The saturation field of the spin-½ Heisenberg cross-coupled ladder with ring exchange

Each cell n ∈ ℤ has spins aₙ and bₙ of length ½ (ħ = 1), and

H = H₀ − h Sᶻ_total, with H₀ = Σₙ [aₙ·aₙ₊₁ + bₙ·bₙ₊₁ + 2 aₙ·bₙ + 0.5 (aₙ·bₙ₊₁ + bₙ·aₙ₊₁) − 0.5 R(aₙ, bₙ, bₙ₊₁, aₙ₊₁)],

where R is the cyclic permutation of four spins plus its inverse. Bracket h_sat, the least h at which the polarized state is a ground state.

Bounds, and their ratios to the one-magnon threshold h₁, are rounded outwards (lower ones down, upper ones up), sometimes with a tiny safety margin. Those ratios and the excesses come from the printed numbers.

The polarized state has ⟨H₀⟩ = 2 × 1/4 + 2 × 1/4 + 2 × 0.5 × 1/4 − 0.5 × 2 = 0.25 per cell. A magnon (one spin lowered by a step) of momentum k costs an eigenvalue of h + T, where the Hermitian matrix T has

T_aa = −0.5, T_bb = −0.5, T_ab = 0.5 cos k.

With u = cos k, det(h + T) = (h − 0.5u − 0.5)(h + 0.5u − 0.5). This is h(h − 1) at k = 0 and h(h − 1) at k = π. Over all k, the largest root in h occurs at k = 0. Below it a magnon lowers the energy, so h_sat ≥ h₁ = 1, where det(h + T) = −0.25(u − 1)(u + 1).

N magnons that change H₀ by E prove h_sat ≥ −E/N. On Bloch sums of the magnon pairs a₁b₁, a₁a₂, a₁b₂ and b₁a₂ with momentum 0, H₀ changes by [[−1, −0.5, 1, 1], [−0.5, −1, 0.5, 0.5], [1, 0.5, −1.5, −1], [1, 0.5, −1, −1.5]], with lowest level at most −3.6340, so h_sat ≥ 1.8170, above h₁. Each row below limits the span from the first magnon to the last, in sites ordered a₁, b₁, a₂, …, which cramps the larger N.

N | greatest span | states | momentum | mean span | h_sat ≥ | above h₁?
2 | 48 | 96 | 0 | 1.8 | 1.96923 | yes
3 | 24 | 552 | 0 | 4.2 | 1.99505 | yes
4 | 16 | 1120 | 0 | 6.2 | 2.12867 | yes
5 | 12 | 990 | 0 | 8.1 | 2.19432 | yes
6 | 12 | 1584 | 0 | 10.0 | 2.24050 | yes

The six magnons favour a₁b₂a₃b₄a₅b₆ (3.8%), b₁a₂b₃a₄b₅a₆ (3.8%) and a₁b₂a₃b₄b₅a₆ (2.7%), with the rest spread over other configurations. A matrix-product state of bond dimension 16 has ⟨H₀⟩ ≤ −2.273144 and ⟨Sᶻ⟩ ≥ 0.000000 per cell, which gives h_sat ≥ (0.25 + 2.273144)/(1 − 0.000000) ≥ 2.52314.

From above, H is the sum of the translates of

K = a₁·a₂ + b₁·b₂ + a₁·b₁ + a₂·b₂ + (1/2) (a₁·b₂ + b₁·a₂) − (1/2) R(a₁, b₁, b₂, a₂) − h[(1/2) (aᶻ₁ + aᶻ₂ + bᶻ₁ + bᶻ₂)],

whose polarized state lies below all its states with 1, 2, 3 and 4 magnons beyond h ≈ 1.000, 3.00000, 0.333 and 0.000, so h_sat ≤ 3.00001. Longer runs of sites, and added terms that cancel between translates, give these upper bounds:

best cluster tried of each length | equal shares | best terms added | excess over 2.52314 | time
a₁…b₂ | 3.00001 | 3.00001 | 19% | 0.03 s
a₁…a₃ | 3.454 | 2.598 | 3.0% | 0.04 s
a₁…b₃ | 2.673 | 2.539 | 0.63% | 0.06 s
a₁…a₄ | 3.036 | 2.5314 | 0.33% | 0.1 s
a₁…b₄ | 2.628 | 2.5314 | 0.33% | 0.2 s
a₁…a₅ | 2.901 | 2.52395 | 0.032% | 3 s

So 2.52314 ≤ h_sat ≤ 2.52395, which is 2.5 to 2.6 times h₁. The lower bound comes from the matrix-product state, and the upper from the row a₁…a₅, by separate certificates that are not printed.